Glauber dynamics of a lattice gas on the ruby lattice 3.4.6.4

Every site of the ruby lattice 3.4.6.4 (each site has 2 hexagon bonds and 2 triangle bonds) has a particle (●) or none (○). A configuration's weight has a factor 3/2 per hexagon bond with both ends occupied, 0 per triangle bond with both ends occupied and 1/4 per particle. At rate 1 each site is redrawn given the rest. Bound the generator's least nonzero decay rate Δ, for all large periodic systems whose sides are multiples of 6 cells.

All bounds and ranges are rounded outwards (lower limits down, upper ones up). The percentage width comes from the printed bounds.

Dobrushin's bound. A one-site difference between two coupled copies heals at rate 1. It spreads to a neighbour no faster than its influence, the total variation by which it changes that neighbour's law. So Δ ≥ 1 − Σ influence. Throughout, outside neighbours are treated as independent, even if shared or adjacent, which only adds cases. A site's law, as one neighbour (the partner) changes, with one row for each value of its odds:
other neighbours | odds ●:○ without the partner | P(●) if the partner is ●, ○ | influence
hexagon bond:
hexagon ●, triangle ●● | 0:1 | 0, 0 | 0
hexagon ●, triangle ○○ | 3:8 | 9/25, 3/11 | 24/275
hexagon ○, triangle ○○ | 1:4 | 3/11, 1/5 | 4/55
triangle bond:
hexagon ●●, triangle ● | 0:1 | 0, 0 | 0
hexagon ●●, triangle ○ | 9:16 | 0, 9/25 | 9/25
hexagon ●○, triangle ○ | 3:8 | 0, 3/11 | 3/11
hexagon ○○, triangle ○ | 1:4 | 0, 1/5 | 1/5
Here 1 − (2·24/275 + 2·0.36) gives Δ ≥ 29/275.

Pairs. Minus the generator is a sum H of projectors hₓ = 1 − (conditional average over site x), which commute unless adjacent, so H² ≥ H + Σ{h,h′} over bonds. Also {h,h′} ≥ −c(h + h′), with c the two sites' maximal correlation given the rest. The largest distinct values:
bond | their odds without each other | joint weights | c²
hexagon | 3:8, 3:8 | [[27,48], [48,128]] | 1152²/(75·176·75·176) = 576/75625
triangle | 9:16, 9:16 | [[0,9], [9,16]] | 81²/(9·25·9·25) = 81/625
So the largest c on each bond equals the largest influence, and this gains nothing on Dobrushin.

The coefficient of h may depend on the other sites, which h leaves alone. An exact check shows {h,h′} + ah + a′h′ ≥ 0 with these a, listed by the site's odds without its partner, for partner ●, ○ (a dash where h vanishes):
hexagon bond: 3:8 → −0.03, 0.16; 1:4 → −0.04, 0.13
triangle bond: 9:16 → –, 0.37; 3:8 → –, 0.28; 1:4 → –, 0.21
Over its bonds, a site's a add up to −2·0.03 + 2·0.37 = 0.68 amid hexagon ●●, triangle ○○; 0.16 − 0.04 + 2·0.28 = 0.68 amid hexagon ●○, triangle ○○; 2·0.13 + 2·0.21 = 0.68 amid hexagon ○○, triangle ○○. The largest possible sum is 0.68, so Δ ≥ 0.32.

Clusters. A semidefinite program shares the products in H² among the bonds and the connected sets of k sites, so that each set's Σb{h,h′} + Σah is ≥ 0 for every boundary. Then Δ ≥ 1 − Σa, summed over the sets that contain a site.
k | shapes | boundary cases | Δ ≥ (each a constant) | Δ ≥ (each a depends on the neighbours) | unknowns in the latter | seconds
2 | 2 | 14 | 0.105 | 0.345 | 7 | 0.02
3 | 3 | 70 | 0.475 | 0.605 | 34 | 0.05
4 | 7 | 335 | 0.520 | 0.643 | 99 | 0.5
Without the positive products of non-neighbours, k = 4 gives 0.618.

Upper bound. Δ ≤ ⟨H²⟩/⟨H⟩ for any test function. Take Σεₓuₓ, with u = 1, 0 on ●, ○ and ε having phases in multiples of π/3 whose differences have mean cosine 1 on hexagon bonds and −1/2 on triangle bonds (averaging over the pattern's symmetric images gives every such bond that mean). With dₓ = hₓuₓ, the ratio is 1 + 2Σ_bonds Re(ε*ε′)⟨dd′⟩/Σ_sites |ε|²⟨d²⟩. Each average lies between its extremes over all boundary conditions of a surrounding patch:
patch | ⟨d²⟩ | ⟨dd′⟩ hexagon | ⟨dd′⟩ triangle | Δ ≤
8 sites (0.01 s) | 0.099 to 0.129 | −0.0072 to −0.00399 | 0.0207 to 0.0296 | 0.778
10 sites (0.02 s) | 0.103 to 0.124 | −0.0072 to −0.00452 | 0.0234 to 0.0293 | 0.739
14 sites (0.03 s) | 0.115 to 0.123 | −0.00682 to −0.00547 | 0.0254 to 0.0272 | 0.705
20 sites (0.5 s) | 0.116 to 0.12 | −0.00666 to −0.0061 | 0.0256 to 0.0267 | 0.685
Per cell, the last is 1 + (−12·0.0061 − 6·0.0256)/(6·0.12). So 0.643 ≤ Δ ≤ 0.685, a width of 6.1% of the upper bound.